Casimir bounds for spins 1/2 on a trivalent cage of 2 triangles, 3 quadrilaterals and 4 hexagons

All 14 sites have spin s = 1/2. H = Σ J Sᵢ·Sⱼ over 21 bonds:
J = 1 on the path 1–2–…–14, 1–13, 1–14, 2–4, 3–8, 5–12, 6–11, 7–10, 9–14
Bound E₀, the lowest of its 16,384 energies, by splitting H into solvable pieces.

Bounds are rounded outwards (lower ones down, upper ones up). Gaps, the slack and its shares come from the printed numbers.

If H is a sum of pieces, E₀ is at least the sum of their lowest eigenvalues. S(A) sums the spins on the sites A, so S(A)² = Σ s(s+1) + 2Σ Sᵢ·Sⱼ. Two such spins of sizes a and b, coupled to c (written a ⊗ b → c), have S(A)·S(B) = [c(c+1) − a(a+1) − b(b+1)]/2. Images are under the 4 symmetries generated by (3 4)(5 8)(6 7)(9 12)(10 11)(13 14) and (1 2)(3 13)(4 14)(5 9)(6 10)(7 11)(8 12).

Minimizing each bond, E₀ ≥ −21×(1/2)×(1/2 + 1) = −15.75. That would need S₁·S(2,13,14) = −3×0.75 = −2.25, below its minimum −1.25.

A star is a site with some of its neighbours. A linear program shares the couplings among stars:
  0.5 S₁·S(2,13,14) ≥ −0.5×(1/2)×(3/2 + 1) = −0.625; likewise S₂·S(1,3,4)
  0.5 S₃·S(2,4,8) ≥ −0.5×(1/2)×(3/2 + 1) = −0.625; likewise S₄·S(2,3,5), S₁₃·S(1,12,14) and S₁₄·S(1,9,13)
  0.5 S₅·S(4,6,12) ≥ −0.5×(1/2)×(3/2 + 1) = −0.625; likewise S₈·S(3,7,9), S₉·S(8,10,14) and S₁₂·S(5,11,13)
  0.5 S₆·S(5,7,11) ≥ −0.5×(1/2)×(3/2 + 1) = −0.625; likewise S₇·S(6,8,10), S₁₀·S(7,9,11) and S₁₁·S(6,10,12)
Pairs in several pieces get their full J: 2×0.5 = 1 on 1–2, 1–13, 3–4, 3–8, 5–6, 5–12, 6–7, 6–11 (and pairs equivalent by symmetry). So E₀ ≥ −2×0.625 − 4×0.625 − 4×0.625 − 4×0.625 = −8.75. Triangles such as S(1,13,14)² gain nothing. Bicliques such as S(5,11)·S(6,12) gain nothing.

S(A)², S(B)² and S(A)·S(B) commute, so mixed pieces are solvable too, bonded or not:
  −(33/500) S(1,2)·S(3,4,13,14) + (33/500) S(1,2)² is least at 1 ⊗ 2 → 3: −(33/500)×2 + (33/500)×2 = 0
  (54/125) S₁·S(2,13,14) + (9/125) S(2,13,14)² is least at 1/2 ⊗ 3/2 → 1: (54/125)×(−5/4) + (9/125)×(15/4) = −27/100 [2 images]
  (119/250) S₃·S(2,4,8) + (79/1000) S(2,4,8)² is least at 1/2 ⊗ 3/2 → 1: (119/250)×(−5/4) + (79/1000)×(15/4) = −239/800 [4 images]
  (1/2) S₅·S(4,6,12) ≥ −(1/2)×(1/2)×(3/2 + 1) = −5/8; likewise S₈·S(3,7,9), S₉·S(8,10,14) and S₁₂·S(5,11,13)
  (1/2) S₆·S(5,7,11) ≥ −(1/2)×(1/2)×(3/2 + 1) = −5/8; likewise S₇·S(6,8,10), S₁₀·S(7,9,11) and S₁₁·S(6,10,12)
  −(6/125) S₃·S(4,5) + (3/250) S(4,5)² is least at 1/2 ⊗ 1 → 3/2: −(6/125)×(1/2) + (3/250)×2 = 0 [4 images]
  (1/250) S₁·S₂ ≥ −(1/250)×(1/2)×(1/2 + 1) = −3/1000
  −(39/500) S₁·S₃ ≥ −(39/500)×(1/2)×(1/2) = −39/2000; likewise S₁·S₄, S₂·S₁₃ and S₂·S₁₄
  −(79/500) S₁·S₉ ≥ −(79/500)×(1/2)×(1/2) = −79/2000; likewise S₁·S₁₂, S₂·S₅ and S₂·S₈
  −(11/100) S₃·S₅ ≥ −(11/100)×(1/2)×(1/2) = −11/400; likewise S₄·S₈, S₉·S₁₃ and S₁₂·S₁₄
Pairs in several pieces get their full J: 2×54/125 + 33/250 + 1/250 = 1 on 1–2; 18/125 − 33/500 − 39/500 = 0 on 1–3; 79/500 − 79/500 = 0 on 1–9; 119/250 + 54/125 + 79/500 − 33/500 = 1 on 1–13; 2×119/250 + 18/125 − 2×6/125 = 1 on 3–4; 79/500 − 6/125 − 11/100 = 0 on 3–5; 1/2 + 119/250 + 3/125 = 1 on 3–8; 2×1/2 = 1 on 5–6, 5–12, 6–7, 6–11 (and pairs equivalent by symmetry). Subtract the squares' s(s+1) terms, (201/125)×(3/4) = 603/500. So E₀ ≥ −2×27/100 − 4×239/800 − 4×5/8 − 4×5/8 − 3/1000 − 4×39/2000 − 4×79/2000 − 4×11/400 − 603/500 = −829/100.

Any state's mean energy bounds E₀ from above. A collinear state with 2, 3, 5, 7, 9, 11, 13 down frustrates 1–14, 2–3 and gives −19×0.25 + 2×0.25 = −4.25. In a coupled state Sᵢ acts as gᵢS(A) (projection theorem), with g = 1 at first. Joining A to B adds the energy K times the product S(A)·S(B), where K = Σ J gᵢgⱼ over the bonds between them:
  Align S(4,8) to 1: g = 1/2.
  Align S(5,11) to 1: g = 1/2.
  Align S(6,10) to 1: g = 1/2.
  Align S(9,13) to 1: g = 1/2.
  S₁ with S₂, 1/2 ⊗ 1/2 → 0: product (0 − 0.75 − 0.75)/2 = −0.75, K = 1, energy −0.75.
  S(9,13) with S₁₄, 1 ⊗ 1/2 → 1/2: product (0.75 − 2 − 0.75)/2 = −1, K = 2×1×(1/2) = 1, energy −1; g scales by (2 − 1)/0.75 = 4/3 and −1/3.
  S₃ with S(4,8), 1/2 ⊗ 1 → 1/2: product (0.75 − 0.75 − 2)/2 = −1, K = 2×1×(1/2) = 1, energy −1; g scales by (0.75 − 1)/0.75 = −1/3 and 4/3.
  S(3,4,8) with S(6,10), 1/2 ⊗ 1 → 3/2: product (3.75 − 0.75 − 2)/2 = 0.5, K = 0, energy 0; g scales by (0.75 + 0.5)/3.75 = 1/3 and 2/3.
  S(3,4,6,8,10) with S₇, 3/2 ⊗ 1/2 → 1: product (2 − 3.75 − 0.75)/2 = −1.25, K = 2×1×(1/3) + 1×(2/9) = 8/9, energy −10/9; g scales by (3.75 − 1.25)/2 = 5/4 and −1/4.
  S(3,4,6,7,8,10) with S₁₂, 1 ⊗ 1/2 → 3/2: product (3.75 − 2 − 0.75)/2 = 0.5, K = 0, energy 0; g scales by (2 + 0.5)/3.75 = 2/3 and 1/3.
  S(3,4,6,7,8,10,12) with S(9,13,14), 3/2 ⊗ 1/2 → 1: product (2 − 3.75 − 0.75)/2 = −1.25, K = 1×(5/27)×(2/3) + 1×(5/18)×(2/3) + 1×(1/3)×(2/3) = 43/81, energy −215/324; g scales by (3.75 − 1.25)/2 = 5/4 and −1/4.
  S(3,4,6…10,12,13,14) with S(5,11), 1 ⊗ 1 → 0: product (0 − 2 − 2)/2 = −2, K = 1×(25/108)×(1/2) + 3×1×(25/72)×(1/2) + 2×1×(5/12)×(1/2) = 455/432, energy −455/216.
So E₀ ≤ −0.75 − 2×1 − 10/9 − 215/324 − 455/216 = −4297/648, with S = 0.

method | certified E₀ | relative gap to −7.3274
21 bonds | ≥ −15.7500 | 115%
+ 56 stars | ≥ −8.7500 | 19%
+ 2 triangles | ≥ −8.7500 | 19%
+ 3 bicliques | ≥ −8.7500 | 19%
32 pieces as above | ≥ −8.2900 | 13%
best mixed pieces found on pairs, ≤ 6 connected sites, stars or bicliques (0.3 s) | ≥ −8.2885 | 13%
SDP, ⟨O†O⟩ ≥ 0 for O linear in the spins (28 moments, <0.1 s) | ≥ −13.3689 | 82%
SDP, O quadratic (823 moments, 1 s) | ≥ −7.4310 | 1.4%
collinear | ≤ −4.2500 | 42%
coupled | ≤ −6.6311 | 9.5%
diagonalization (blocks ≤ 1001, 0.9 s) | −7.3275 to −7.3274 | 0

Uncertified ⟨Sᵢ·Sⱼ⟩, averaged over images, in the ground state (coupled state in brackets): −0.642 (−0.750) on 1–2, −0.122 (0.000) on 1–13, −0.358 (−0.500) on 3–4, −0.446 (−0.377) on 3–8, −0.344 (−0.318) on 5–6, −0.353 (−0.285) on 5–12, −0.385 (−0.382) on 6–7, −0.423 (−0.382) on 6–11. The last split's slack, −7.3274 + 8.29 = 0.9626, divides among its pieces by how far their means in that state (from unrounded correlations) exceed their minima:
piece | mean | minimum | share with images
0.5 S₅·S(4,6,12) | −0.571 | −0.625 | 22%
0.476 S₃·S(2,4,8) + 0.079 S(2,4,8)² | −0.247 | −239/800 | 22%
0.5 S₆·S(5,7,11) | −0.576 | −0.625 | 20%
−0.158 S₁·S₉ | −0.009 | −0.0395 | 13%
−0.048 S₃·S(4,5) + 0.012 S(4,5)² | 0.0165 | 0 | 7%
−0.078 S₁·S₃ | −0.006 | −0.0195 | 6%
0.432 S₁·S(2,13,14) + 0.072 S(2,13,14)² | −0.250 | −0.27 | 4%
−0.11 S₃·S₅ | −0.0183 | −0.0275 | 4%
−0.066 S(1,2)·S(3,4,13,14) + 0.066 S(1,2)² | 0.026 | 0 | 3%
0.004 S₁·S₂ | −0.0026 | −0.003 | <0.5%
Rounding makes the shares total 101%.

Diagonalization finds S = 0 for the ground state. It puts other total spins, led by 1, above −6.8620, so at least 0.4654 higher.